From DQG towards DQG+T1+T2, one inequality at a time: singlet isodiazene (H₂NN) with N1–N2 at 2 Å, (8e, 8o)

The model geometry, chosen for the singlet, is planar C2v, with these bond lengths in Å: N1–N2 1.20; N1–H1, N1–H2 1.05. Angle: H1–N1–H2 111°. From there N1–N2 is set to 2 Å, the pieces moving rigidly. H is the Coulomb Hamiltonian of 8 electrons in the 8 natural orbitals of a ¹A₁ CASSCF/def2-SVP solution, with 4 inner orbitals (3 a₁, 1 b₁) kept full. This finite model is defined by its integrals in double precision, and its lower bounds say nothing about the continuum.

Orbitals (C2v labels; main atomic weights):
1 (a₁): σ(N–H); N1 2s 58%, H 1s 34%
2 (b₂): σ(N–H); N1 2p 59%, H 1s 40%
3 (a₁): σ(N1–N2); N2 2p 48%, N1 2p 41%
4 (b₂): N2 2p
5 (b₁): N2 2pπ
6 (a₁): σ*(N1–N2); N2 2p 52%, N1 2p 34%
7 (b₂): σ*(N–H); H 1s 58%, N1 2p 38%
8 (a₁): σ*(N–H); H 1s 57%, N1 2s 21%

The determinant Φ with occupations |22220000⟩ lies at −109.6329 hartree. E is H's lowest singlet eigenvalue, in millihartree (mEh) from there, and −E will be called the correlation energy. Starting from the DQG lower bound, how much does each short violated inequality of type T1 or T2 buy?

Energy bounds are rounded outwards (lower ones down, upper ones up). The gaps and percentages that follow come from the printed numbers.

⟨H⟩ is linear in the one- and two-electron density matrices (the moments), so its minimum under conditions that every state obeys is a lower bound, here certified in interval arithmetic. The minimizing moments are called the optimum. With annihilators a, occupations n = a†a and their total N, ⟨B†B⟩ ≥ 0 for any linear combination B of monomials aa (D), a†a† (Q) or a†a (G). For aaa (T1) or a†aa (T2), the three-electron terms cancel in ⟨B†B + BB†⟩ ≥ 0. The moments are spin-invariant, and obey the sum rules ⟨X(N − 8)⟩ = ⟨XS_z⟩ = 0 for X = 1 or a†a.

Full CI (508 ¹A₁ functions) gives a state Ψ with the leading weights |22220000⟩ 0.557, |22202000⟩ 0.335, |22020200⟩ 0.052, |22002200⟩ 0.031, |11220011⟩ 0.0037, |20220020⟩ 0.0031 and occupations 1.984, 1.973, 1.823, 1.249, 0.752, 0.177, 0.024, 0.019. With such a weight, Φ may lie well above the Hartree–Fock determinant, which would make relative gaps look smaller. Another singlet lies at most about 0.92 mEh higher, so an optimum may resemble a mixture of states more than Ψ. Ψ proves E ≤ −142.711 and is numerically exact, so a lower bound's gap to that is its own slack. DQG gives E ≥ −154.75, a gap of 8.4% of the correlation energy, and DQG+T1+T2 gives E ≥ −143.086 (0.26%, in 2.8 s). Each step below finds a few monomials that expose a violation in the last optimum, imposes the condition on all their combinations (a small block of its matrix), and minimizes again. Progress is given as a share of the way from DQG to DQG+T1+T2. Moments are uncertified, and those of the DQG optimum include the occupations 1.979, 1.964, 1.818, 1.251, 0.754, 0.182, 0.029, 0.024.

Step 1. The optimum violates T2 on orbitals 3 [σ(N1–N2)], 4 [N2 2p] and 5 [N2 2pπ]. For B = a†₃↓a₅↑a₄↑ (braces are anticommutators), {B†, B} = (1−n₃↓)n₄↑n₅↑ + n₃↓(1−n₄↑)(1−n₅↑) = n₃↓ − n₃↓n₄↑ − n₃↓n₅↑ + n₄↑n₅↑ has the rounded mean 0.000 in Ψ, but −0.003 in that optimum. Then E ≥ −154.65, up by 0.10, and 0.9% of the way.

Step 2. The optimum violates T1 on orbitals 3 [σ(N1–N2)], 5 [N2 2pπ] and 6 [σ*(N1–N2)]. For B = a₆↑a₅↑a₃↑, {B†, B} = n₃↑n₅↑n₆↑ + (1−n₃↑)(1−n₅↑)(1−n₆↑) = 1 − n₃↑ − n₅↑ − n₆↑ + n₃↑n₅↑ + n₃↑n₆↑ + n₅↑n₆↑ has the mean 0.001 in Ψ, but −0.003 in that optimum. Then E ≥ −154.64, up by 0.01, and 0.9% of the way.

Step 3. The optimum violates T2 on orbitals 3 [σ(N1–N2)], 5 [N2 2pπ] and 6 [σ*(N1–N2)]. Take B₁ = a†₃↓a₅↑a₃↑ and B₂ = a†₅↓a₆↑a₃↑.
rounded mean of | Ψ | after step 2
{B₁†, B₁} = n₃↑(1−n₃↓)n₅↑ + (1−n₃↑)n₃↓(1−n₅↑) = n₃↓ − n₃↑n₃↓ + n₃↑n₅↑ − n₃↓n₅↑ | 0.0027 | 0.0013
{B₂†, B₂} = n₃↑(1−n₅↓)n₆↑ + (1−n₃↑)n₅↓(1−n₆↑) | 0.0014 | 0.0004
{B₁†, B₂} = [n₃↑ + (1−n₃↑)]a†₅↑a†₅↓a₆↑a₃↓ = a†₅↑a†₅↓a₆↑a₃↓ | 0.0000 | −0.0044
In the last column the cross term's size exceeds the Cauchy–Schwarz limit √(0.0013×0.0004) = 0.0007. For B = B₁ + B₂, ⟨B†B + BB†⟩ = 0.0013 + 0.0004 − 2×0.0044 = −0.0071, against 0.0041 in Ψ. Then E ≥ −154.63, up by 0.01, and 1.0% of the way.

Step 4. The optimum violates T1 on orbitals 4 [N2 2p], 5 [N2 2pπ] and 6 [σ*(N1–N2)]. Take B₁ = a₆↓a₆↑a₄↑ and B₂ = a₅↓a₅↑a₄↑.
rounded mean of | Ψ | after step 3
{B₁†, B₁} = n₄↑n₆↑n₆↓ + (1−n₄↑)(1−n₆↑)(1−n₆↓) = 1 − n₄↑ − n₆↑ − n₆↓ + n₄↑n₆↑ + n₄↑n₆↓ + n₆↑n₆↓ | 0.3948 | 0.3678
{B₂†, B₂} = n₄↑n₅↑n₅↓ + (1−n₄↑)(1−n₅↑)(1−n₅↓) | 0.0003 | 0.0003
{B₁†, B₂} = [n₄↑ + (1−n₄↑)]a†₆↑a†₆↓a₅↓a₅↑ = a†₆↑a†₆↓a₅↓a₅↑ | 0.0030 | 0.0317
In the last column the cross term's size exceeds the Cauchy–Schwarz limit √(0.3678×0.0003) = 0.0105. For B = B₁ − 8B₂, ⟨B†B + BB†⟩ = 0.3678 + 64×0.0003 − 16×0.0317 = −0.1202, against 0.3660 in Ψ. Then E ≥ −154.62, up by 0.01, and 1.1% of the way.

Step 5. The optimum violates T2 on orbitals 2 [σ(N–H)], 3 [σ(N1–N2)], 4 [N2 2p] and 6 [σ*(N1–N2)]. Take B₁ = a†₄↓a₆↓a₃↑ and B₂ = a†₂↑a₆↑a₃↑.
rounded mean of | Ψ | after step 4
{B₁†, B₁} = n₃↑(1−n₄↓)n₆↓ + (1−n₃↑)n₄↓(1−n₆↓) = n₄↓ − n₃↑n₄↓ + n₃↑n₆↓ − n₄↓n₆↓ | 0.0028 | 0.0020
{B₂†, B₂} = (1−n₂↑)n₃↑n₆↑ + n₂↑(1−n₃↑)(1−n₆↑) | 0.0020 | −0.0009
{B₁†, B₂} = −[n₃↑ + (1−n₃↑)]a†₂↑a†₆↓a₆↑a₄↓ = −a†₂↑a†₆↓a₆↑a₄↓ | 0.0000 | 0.0031
The last column's −0.0009 for B₂ is already impossible, and the cross term makes it worse. For B = B₁ − B₂, ⟨B†B + BB†⟩ = 0.0020 − 0.0009 − 2×0.0031 = −0.0051, against 0.0048 in Ψ. Then E ≥ −154.59, up by 0.03, and 1.4% of the way.

Step 6. The optimum violates T2 on orbitals 2 [σ(N–H)], 3 [σ(N1–N2)] and 6 [σ*(N1–N2)]. Take B₁ = a†₂↑a₆↑a₃↑ and B₂ = a†₂↓a₆↓a₃↑.
rounded mean of | Ψ | after step 5
{B₁†, B₁} = (1−n₂↑)n₃↑n₆↑ + n₂↑(1−n₃↑)(1−n₆↑) = n₂↑ − n₂↑n₃↑ − n₂↑n₆↑ + n₃↑n₆↑ | 0.0020 | 0.0005
{B₂†, B₂} = (1−n₂↓)n₃↑n₆↓ + n₂↓(1−n₃↑)(1−n₆↓) | 0.0023 | −0.0003
{B₁†, B₂} = −[n₃↑ + (1−n₃↑)]a†₂↓a†₆↑a₆↓a₂↑ = −a†₂↓a†₆↑a₆↓a₂↑ | −0.0005 | −0.0029
The last column's −0.0003 for B₂ is already impossible, and the cross term makes it worse. For B = B₁ + B₂, ⟨B†B + BB†⟩ = 0.0005 − 0.0003 − 2×0.0029 = −0.0056, against 0.0033 in Ψ. Then E ≥ −154.50, up by 0.09, and 2.1% of the way.

Step 7. The optimum violates T1 on orbitals 3 [σ(N1–N2)], 4 [N2 2p], 5 [N2 2pπ], 6 [σ*(N1–N2)] and 7 [σ*(N–H)]. Take B₁ = a₇↑a₅↑a₄↑ and B₂ = a₆↑a₅↑a₃↑.
rounded mean of | Ψ | after step 6
{B₁†, B₁} = n₄↑n₅↑n₇↑ + (1−n₄↑)(1−n₅↑)(1−n₇↑) = 1 − n₄↑ − n₅↑ − n₇↑ + n₄↑n₅↑ + n₄↑n₇↑ + n₅↑n₇↑ | 0.0000 | 0.0007
{B₂†, B₂} = n₃↑n₅↑n₆↑ + (1−n₃↑)(1−n₅↑)(1−n₆↑) | 0.0013 | 0.0000
{B₁†, B₂} = [n₅↑ + (1−n₅↑)]a†₄↑a†₇↑a₆↑a₃↑ = a†₄↑a†₇↑a₆↑a₃↑ | 0.0000 | 0.0033
In the last column B₂ has a mean square of about zero, which by Cauchy–Schwarz leaves no room for such a cross term. For B = B₁ − B₂, ⟨B†B + BB†⟩ = 0.0007 + 0.0000 − 2×0.0033 = −0.0059, against 0.0013 in Ψ. Then E ≥ −154.46, up by 0.04, and 2.5% of the way.

Step 8. The optimum violates T2 on orbitals 3 [σ(N1–N2)], 5 [N2 2pπ] and 6 [σ*(N1–N2)]. Take B₁ = a†₃↓a₅↓a₃↑ and B₂ = a†₅↑a₆↑a₃↑.
rounded mean of | Ψ | after step 7
{B₁†, B₁} = n₃↑(1−n₃↓)n₅↓ + (1−n₃↑)n₃↓(1−n₅↓) = n₃↓ − n₃↑n₃↓ + n₃↑n₅↓ − n₃↓n₅↓ | 0.0027 | 0.0020
{B₂†, B₂} = n₃↑(1−n₅↑)n₆↑ + (1−n₃↑)n₅↑(1−n₆↑) | 0.0014 | 0.0020
{B₁†, B₂} = −[n₃↑ + (1−n₃↑)]a†₅↑a†₅↓a₆↑a₃↓ = −a†₅↑a†₅↓a₆↑a₃↓ | 0.0000 | 0.0045
In the last column the cross term's size exceeds the Cauchy–Schwarz limit √(0.0020×0.0020) = 0.0020. For B = B₁ − B₂, ⟨B†B + BB†⟩ = 0.0020 + 0.0020 − 2×0.0045 = −0.0050, against 0.0041 in Ψ. Then E ≥ −154.45, up by 0.01, and 2.6% of the way.

Some later steps, taken in the same way:
step | type | the block's lowest eigenvalue | E ≥ | of the way | gap over −E
10 | T1 | −0.0028 | −154.01 | 6.3% | 7.9%
15 | T1 | −0.0017 | −153.72 | 8.8% | 7.7%
20 | T2 | −0.0032 | −153.48 | 11% | 7.5%
30 | T1 | −0.0012 | −153.24 | 13% | 7.4%
40 | T2 | −0.0014 | −152.70 | 18% | 7.0%

At step 10, withdrawing the block of step 1, 2, 3, 4, 5, 6, 7 or 8 would cost 0.19, under 0.01, 0.02, 0.02, under 0.01, 0.10, 0.05 or under 0.01 mEh. After step 40, the whole matrices still have an eigenvalue of −0.0068 in T1 and −0.011 in T2.